Thermal magnetization of the spin-½ Ising antiferromagnet in a tilted field on the diamond lattice at T = 5

The infinite diamond lattice has sites A and B in each cell (x,y,z). The bonds are A–B, A–B(−1,0,0), A–B(0,−1,0), A–B(0,0,−1) and their translates, where a bare letter means cell 0. Each site has Pauli matrices X, Y, Z, and H is the sum of ZᵢZⱼ over bonds and −Xᵢ − Zᵢ over sites. Bound ⟨Z₁⟩, where spin 1 is on A, in any equilibrium state at temperature T = 5 that has all of H's symmetries.

Bounds are rounded outwards (lower ones down, upper ones up), unless marked "about". Gaps come from the printed numbers.

In equilibrium no local operator a can lower the free energy, which gives the energy–entropy balance ⟨a†[H,a]⟩/T ≥ ⟨a†a⟩ ln(⟨a†a⟩/⟨aa†⟩). The right side is convex, and so at least its tangent (1 + t)⟨a†a⟩ − c⟨aa†⟩ whenever c ≥ eᵗ.

Number the nearby sites 2 = B, 3 = B(−1,0,0), 4 = B(0,−1,0), 5 = B(0,0,−1), 6 = A(1,0,0), 7 = A(0,1,0), 8 = A(0,0,1). Then [H, X₁] = 2iY₁Z₂ + 2iY₁Z₃ + 2iY₁Z₄ + 2iY₁Z₅ − 2iY₁ and [H, Z₁] = 2iY₁, and so on. Symmetry, with complex conjugation, reduces the averages needed below to m₁ = ⟨Z₁⟩, m₂ = ⟨Z₁Z₂⟩, m₃ = ⟨X₁⟩, m₄ = ⟨X₁Z₂⟩, m₅ = ⟨Z₁Z₂Z₃⟩ and m₆ = ⟨Z₂Z₃⟩. Each inequality is scaled to whole numbers.

For a lower bound:
a = X₁X₂ + iX₁Y₂ + iY₁X₂ − Y₁Y₂ has ⟨a†a⟩ = 4 − 8m₁ + 4m₂, ⟨aa†⟩ = 4 + 8m₁ + 4m₂ and ⟨a†[H,a]⟩ = −16 + 80m₁ − 64m₂ + 8m₃ − 8m₄ + 48m₅ − 48m₆, and with t = −1/8, c = 23/26 gives −411 + 3910m₁ − 1659m₂ + 208m₃ − 208m₄ + 1248m₅ − 1248m₆ ≥ 0.
a = X₂ + iY₂ + Z₁X₂ + iZ₁Y₂ has ⟨a†a⟩ = 4 − 4m₂, ⟨aa†⟩ = 4 + 8m₁ + 4m₂ and ⟨a†[H,a]⟩ = 24m₁ − 24m₂ + 8m₃ − 24m₅ + 24m₆, and with t = 1/4, c = 9/7 gives 5 + 528m₁ + 187m₂ + 56m₃ − 168m₅ + 168m₆ ≥ 0.
a = X₂ + iY₂ + Z₂ + iZ₁Y₂ has ⟨a†a⟩ = 4 − 2m₂ + 2m₃ + 2m₄, ⟨aa†⟩ = 4 + 4m₁ + 2m₂ − 2m₃ − 2m₄ and ⟨a†[H,a]⟩ = 4 + 16m₁ − 20m₂ + 6m₃ + 12m₄ − 12m₅ + 12m₆, and with t = 1/2, c = 5/3 gives 22 + 148m₁ + 35m₂ − 77m₃ − 59m₄ − 36m₅ + 36m₆ ≥ 0.
a = X₂ + iY₂ + Z₁X₂ + iZ₁Y₂, again, with t = 1/2, c = 5/3 gives 5 + 136m₁ + 59m₂ + 12m₃ − 36m₅ + 36m₆ ≥ 0.
Stationarity, ⟨[H, Y₂]⟩ = 0, gives m₁ − m₃ + 4m₄ = 0.
Added with weights 2, 6, 11, 30, 255, these make −400 + 16951m₁ − 41m₂ + 10m₃ − 45m₄ + 12m₅ − 12m₆ ≥ 0. As no m exceeds 1 in size, m₁ ≥ 280/16951, about 0.017.

For an upper bound:
a = X₂ − iY₂ + Z₁X₂ − iZ₁Y₂ has ⟨a†a⟩ = 4 + 8m₁ + 4m₂, ⟨aa†⟩ = 4 − 4m₂ and ⟨a†[H,a]⟩ = −24m₁ − 24m₂ + 8m₃ + 8m₄ − 24m₅ − 24m₆, and with t = 1/8, c = 17/15 gives 1 − 414m₁ − 415m₂ + 48m₃ + 48m₄ − 144m₅ − 144m₆ ≥ 0.
a = X₂ − iY₂ − Z₂ has ⟨a†a⟩ = 3 + 2m₁ + 2m₃, ⟨aa†⟩ = 3 − 2m₁ − 2m₃ and ⟨a†[H,a]⟩ = 8 − 10m₁ − 16m₂ + 6m₃ − 8m₄, and with t = 1/2, c = 5/3 gives 63 − 250m₁ − 96m₂ − 154m₃ − 48m₄ ≥ 0.
a = X₂ − iY₂ − Z₁X₂ + iZ₁Y₂ has ⟨a†a⟩ = 4 − 4m₂, ⟨aa†⟩ = 4 − 8m₁ + 4m₂ and ⟨a†[H,a]⟩ = 16 − 24m₁ − 40m₂ + 8m₃ + 24m₅ + 24m₆, and with t = 1, c = 11/4 gives 31 − 134m₁ + 55m₂ + 8m₃ + 24m₅ + 24m₆ ≥ 0.
a = X₁X₂ − iX₁Y₂ − iY₁X₂ − Y₁Y₂ has ⟨a†a⟩ = 4 + 8m₁ + 4m₂, ⟨aa†⟩ = 4 − 8m₁ + 4m₂ and ⟨a†[H,a]⟩ = 16 − 16m₁ − 32m₂ + 8m₃ + 8m₄ − 48m₅ − 48m₆, and with t = 1, c = 11/4 gives 31 − 206m₁ − 17m₂ + 8m₃ + 8m₄ − 48m₅ − 48m₆ ≥ 0.
Added with weights 1, 1, 10, 2, these make 436 − 2416m₁ + 5m₂ − 10m₃ + 16m₄ ≥ 0. As no m exceeds 1 in size, m₁ ≤ 467/2416, about 0.193.

Imposing this for every a on k connected sites, at 12 equally spaced t up to ±1.1, with stationarity and positive density matrices on k + 1 sites, is a semidefinite program. Gaps are relative to the last interval's midpoint, 0.0980.
k | shapes of k sites | unknown averages | m₁ ≥ | m₁ ≤ | gap | time
1 | 1 | 6 | −0.154 | 0.281 | 444% | 0.06 s
2 | 1 | 20 | 0.036 | 0.153 | 119% | 0.2 s
3 | 1 | 128 | 0.053 | 0.143 | 92% | 3 s

At k = 3, the range is [−0.980, 0.934] without the balance inequalities, [−0.023, 0.247] with only the negative t, [0.044, 0.146] with only the positive t, and [0.051, 0.146] with four t up to ±0.9. Leaving out stationarity gives [0.045, 0.153]. At other temperatures, with the t spaced to suit, it is [0.036, 0.046] at T = 20, [0.053, 0.085] at T = 10, [0.010, 0.208] at T = 5/2 and [−0.034, 0.247] at T = 5/4.